A Delsarte–Yudin test of a cyclic code of length 14 and dimension 7 over GF(2) as a ground state of 1/r⁴ on S¹³

N = 128 classical particles lie on the unit sphere in ℝ¹⁴, and r is the chord between two. The energy E sums 1/r⁴ over all 8128 pairs, and E₀ is its minimum. The candidate is the sequences of length 14 over GF(2) that obey the linear recurrence with characteristic polynomial z⁷ + z⁶ + z⁵ + z⁴ + z + 1, with each symbol replaced by ±1 and the whole vector normalized.

Bounds are rounded outwards (lower ones down, upper ones up). Unlike other decimals, differences from a bound (also as percentages) use its printed value.

Words that differ in w places have the inner product 1 − (1/7)w. The code is linear, and listing it gives each word's partners as 14 at w = 4, 49 at w = 6, 49 at w = 8, 14 at w = 10, 1 at w = 14.

With t = x·y = 1 − r²/2, a pair has f(t) = 1/(2 − 2t)². The zonal polynomials of S¹³ are P₁ = t, P₂ = (14t² − 1)/13, P₃ = (16t³ − 3t)/13, P₄ = (96t⁴ − 32t² + 1)/65, P₅ = (24t⁵ − 12t³ + t)/13, … Decimals are calculated from unrounded values, and then rounded.
t | partners n | f | P₂ | P₃ | P₄ | P₅
−1 | 1 | 1/16 | 1 | −1 | 1 | −1
−3/7 | 14 | 49/400 | 11/91 | 9/4459 | −787/31213 | 2841/218491
−1/7 | 49 | 49/256 | −5/91 | 131/4459 | 929/156065 | −1837/218491
1/7 | 49 | 49/144 | −5/91 | −131/4459 | 929/156065 | 1837/218491
3/7 | 14 | 49/64 | 11/91 | −9/4459 | −787/31213 | −2841/218491
So E/N = ½ Σ n f = 2220409/115200. The candidate's structure factors S_k = 1 + Σ n P_k are S₁ = 0, S₂ = 0, S₃ = 0, S₄ = 41856/22295, S₅ = 0, so it's a 3-design. Any configuration's S_k are sums of squares, and for h = Σ c_k P_k,
2E/N = 128c₀ − h(1) + Σ n (f − h) + Σ_(k≥1) c_k S_k.
A bound needs h ≤ f and c₁, c₂, … ≥ 0.

In an ideal 4-design, the 127 partners would have Σt = −1, Σt² = 57/7, Σt³ = −1, Σt⁴ = 5/7. Radau quadrature puts them at −1 and the roots of 400t² + 41t − 25, that is at −1, −0.3064, 0.2039, with weights 0.12, 52.42, 74.46. Let h touch f nearby. The divided differences of f at −1, −1/3, −1/3, 1/5, 1/5 are
order 0: 1/16, 9/64, 9/64, 25/64, 25/64
order 1: 15/128, 27/128, 15/32, 125/128
order 2: 9/64, 495/1024, 975/1024
order 3: 585/2048, 225/256
order 4: 2025/4096
Newton's products expand as
t + 1 = 1 + P₁
(t + 1)(t + 1/3) = 17/42 + (4/3) P₁ + (13/14) P₂
(t + 1)(t + 1/3)² = 29/126 + (139/144) P₁ + (65/42) P₂ + (13/16) P₃
(t + 1)(t + 1/3)²(t − 1/5) = 11/480 + (83/360) P₁ + (13/18) P₂ + (143/120) P₃ + (65/96) P₄
So h = 287803/917504 + (11377/16384) P₁ + (53313/57344) P₂ + (13455/16384) P₃ + (43875/131072) P₄. The slack f − h = (225/4096)(t + 1)(t + 1/3)²(t − 1/5)²(11 − 9t)/(1 − t)² is nonnegative on [−1, 1). Hence E₀/N ≥ (128c₀ − h(1))/2 = (128 × 287803/917504 − 99/32)/2, and
18.528 ≤ E₀/N ≤ 19.275.

These bounds differ by 0.747, which is 40% of the 1.89 saved over random positions. Of the slack, 0.8% comes from t = −3/7, 6.2% from t = −1/7, 2.0% from t = 1/7, 48.9% from t = 3/7 and 42.1% from S₄. The candidate is not a ground state: numerical descent reaches a verified E/N ≤ 18.650, which is below the candidate's E/N by 0.624, or 84% of the gap. So 18.528 ≤ E₀/N ≤ 18.650.

Lower degrees give 15.6 (degree 1, contacts at −0.008), 16.9 (degree 2, contacts at −1, 0.057) and 18.50 (degree 3, contacts at −0.315, 0.2).